Rydberg blockade on a line of 13, at detuning Δ = 6

13 atoms are numbered along a line, and first and second neighbours are blockaded. No such pair may be doubly excited. In units of half the Rabi frequency, H = −Σ σˣᵢ − Δk on the allowed configurations, where k counts excited atoms and Δ = 6. Bound the lowest energy E₀.

Bounds, including those on Hψ/ψ, ⟨k⟩ and the cliques' levels, are rounded outwards (lower ones down, upper ones up). Widths come from the printed bounds.

Keeping the blockade only inside the cliques {1,2,3}, {4,5,6}, {7}, {8,9,10}, {11,12,13} enlarges the space, which can only lower the energy. Each clique is then a superatom whose drive grows as √size, with lowest level −(6 + √(36 + 4×3))/2 > −6.465 and −(6 + √(36 + 4×1))/2 > −6.163, so E₀ ≥ −4×6.465 − 6.163 = −32.023.

Off-diagonal elements are ≤ 0, so E₀ ≥ min Hψ/ψ for any ψ > 0 (Barta). The N(k) configurations with k excitations leave at most F(k) atoms free to be excited. Take ψ = 2.4ᵏ. Then Hψ/ψ (last column) is lowest for an excited set that leaves the most free:
k | N | such a set | its free atoms | F | −k/2.4 − 6k − 2.4F ≥
0 | 1 | {} | {1…13} | 13 | −31.2
1 | 13 | {1} | {4…13} | 10 | −30.42
2 | 55 | {1,4} | {7…13} | 7 | −29.64
3 | 84 | {1,4,7} | {10,11,12,13} | 4 | −28.85
4 | 35 | {1,4,7,10} | {13} | 1 | −28.07
5 | 1 | {1,4,7,10,13} | {} | 0 | −32.09
So this ψ gives E₀ ≥ −32.09. From above, ψ = 41ᵏ weights the rows by N×1681ᵏ, mostly k = 4 (2.040%) and k = 5 (97.958%). The unrounded weights give ⟨k⟩ ≥ 4.97954, so E₀ ≤ −(6 + 2/41)⟨k⟩ ≤ −30.12.

Now let ψ be any function of k. Barta gives E₀ ≥ −30.91 if every ratio r(k) = ψ(k+1)/ψ(k) has F(k)r(k) ≤ 30.91 − 6k − k/r(k−1). Rounding each down:
  r(0) = 30.91/13 → 2.377
  r(1) = (30.91 − 6 − 1/2.377)/10 → 2.448
  r(2) = (30.91 − 12 − 2/2.448)/7 → 2.584
  r(3) = (30.91 − 18 − 3/2.584)/4 → 2.937
  r(4) = (30.91 − 24 − 4/2.937)/1 → 5.548
and finally 30.91 − 30 − 5/5.548 ≈ 0.0088 ≥ 0. This is a tridiagonal eigenproblem with squared off-diagonals (k+1)F(k) = 13, 20, 21, 16, 5. Rayleigh's upper bound replaces F(k) by its mean (k+1)N(k+1)/N(k), giving 13, 2²×55/13 ≈ 16.9, 3²×84/55 ≈ 13.7, 4²×35/84 ≈ 6.67, 5²×1/35 ≈ 0.714.

Or each excited atom brings its own factor:
atoms | neighbours | factor | true occupation ≈
1, 13 | 1: {2,3} | 5.27 | 0.97
2, 12 | 2: {1,3,4} | 0.58 | <0.0001
3, 11 | 3: {1,2,4,5} | 0.58 | <0.0001
4, 10 | 4: {2,3,5,6} | 5.27 | 0.97
5, 9 | 5: {3,4,6,7} | 0.58 | <0.0001
6, 8 | 6: {4,5,7,8} | 0.58 | <0.0001
7 | 7: {5,6,8,9} | 5.27 | 0.97
Of the 189 configurations, none is worse than the first of these three:
  none excited, all free: −5×5.27 − 8×0.58 ≥ −30.990
  {1,4,7,10,13} excited, none free: −30 − 5/5.27 ≥ −30.949
  {2,5,8,11} excited, none free: −24 − 4/0.58 ≥ −30.897
So E₀ ≥ −30.990, against −32.09 with one factor.

Barta's and Rayleigh's bounds, each optimized separately, with parameters counted after symmetry and widths relative to the 0.812247 that driving provably gains below −30:
  ψ(k), from the two tridiagonal eigenvalues (5 parameters): [−30.9026, −30.1289], 95.3%
  a factor per excited atom (7 parameters): [−30.9490, −30.8122], 17%
  × a function of k (11 parameters): [−30.8199, −30.8122], 0.95%
  × a factor per free atom (17 parameters, 0.1 s): [−30.81239, −30.81224], 0.018%
  × pair factors at distance 2 in the blockade graph (21 parameters): [−30.812340, −30.812247], 0.011%
  eigenvector (all 189 configurations): [−30.812248, −30.812247]

Eigenvectors also give E₀ ≥ −29.5958 at Δ = 5.75 and −32.0313 at 6.25. By concavity in Δ, the ground state's ⟨k⟩ lies between 4(30.812247 − 29.5958) = 4.865788 and 4(32.0313 − 30.812247) = 4.876212. So a measurement finds the one maximum independent set with probability ≥ ⟨k⟩ − 4 ≥ 0.865788 (numerically 0.88).